The Neumann gap of a decomino

· · A ·
B C D ·
E F G H
I J · ·

With ∂ψ/∂n = 0 on the boundary of these 10 unit squares, the continuum −∇² has λ₁ = 0. Bound λ₂. Refine the bounds with high-order elements.

Bounds are rounded outwards (lower ones down, upper ones up). Widths come from the printed bounds.

Let m be the mean of ψ on a square. Over adjacent pairs, Σ(m − m′)² ≤ ∫|∇ψ|², and the variance within the squares is at most ∫|∇ψ|²/π². Adding the variances between and within them gives 1/λ₂ ≤ 1/a + 1/π², where a is the gap of the squares' graph Laplacian.

Dropping BE, DG and IJ leaves a tree. Join every pair of squares by its path. By Cauchy–Schwarz, 10/a is at most the largest total length of the paths through one link.

link | smaller side | sizes | each side's summed distances to it | total length
CF | ABCD | 4, 6 | 4, 7 | 4×6 + 6×4 + 4×7 = 76
CD | AD | 2, 8 | 1, 14 | 2×8 + 8×1 + 2×14 = 52
EF | EI | 2, 8 | 1, 12 | 2×8 + 8×1 + 2×12 = 48
FG | GH | 2, 8 | 1, 12 | 2×8 + 8×1 + 2×12 = 48
AD | A | 1, 9 | 0, 22 | 9 + 22 = 31
EI | I | 1, 9 | 0, 20 | 9 + 20 = 29
GH | H | 1, 9 | 0, 20 | 9 + 20 = 29
BC | B | 1, 9 | 0, 16 | 9 + 16 = 25
FJ | J | 1, 9 | 0, 14 | 9 + 14 = 23

So a ≥ 5/38 and λ₂ ≥ 0.129. The full Laplacian has the diagonal (1, 2, 3, 3, 3, 4, 3, 1, 2, 2). With 0.455 taken off it, the pivots are 0.545, 1.55, 1.90, 0.183, 1.04, −3.67, 11.3, 0.456, 0.933, 0.0035. Only F's is negative, so a > 0.455 and λ₂ ≥ 0.434. From above, try a bilinear ψ with these corner values:

  ·   ·  24  23   ·
−11  −5  14  20   ·
−14  −8   5  16  23
−19 −16  −5  17  23
−22 −19 −17   ·   ·

Summed from A to J, ∫|∇ψ|² = (340 + 270 + 1788 + 712 + 384 + 1354 + 1876 + 256 + 108 + 672)/6 = 3880/3, ∫ψ² = (14920 + 3384 + 966 + 7156 + 7500 + 1972 + 3358 + 14170 + 13050 + 7626)/36 = 37051/18 and ∫ψ = 1/2. Without its mean, ψ gives λ₂ ≤ 0.629. On triangles of diameter h, Crouzeix–Raviart elements with Liu's correction, and conforming linear ones, give these lower and upper bounds:

h | edges | lower | upper | width/upper | time
1 | 68 | 0.500 | 0.629 | 21% | 5 ms
1/2 | 256 | 0.534 | 0.582 | 8.2% | 8 ms
1/4 | 992 | 0.547 | 0.566 | 3.4% | 20 ms
1/8 | 3904 | 0.5526 | 0.5594 | 1.2% | 0.1 s (also bounding λ₃ to λ₆)

The finest mesh also proves λ₃ ≥ ρ = 0.846. For a normalized trial state u of energy Λ < ρ and a field σ with div σ = −Λu and σ·n = 0 on the walls, let η² = ∫|σ − ∇u|². Lehmann–Goerisch gives 1/λ₂ ≤ 1/Λ + ρη²/(Λ²(ρ − Λ)).

degree | triangles | η² | lower | upper Λ | width/upper | time
2 | 40 | 0.012 | 0.530 | 0.5644 | 6.1% | 8 ms
3 | 112, graded | 0.000165 | 0.55552 | 0.55601 | 0.088% | 10 ms
4 | 184, graded | 4.6×10⁻⁶ | 0.555877 | 0.5558911 | 0.0025% | 30 ms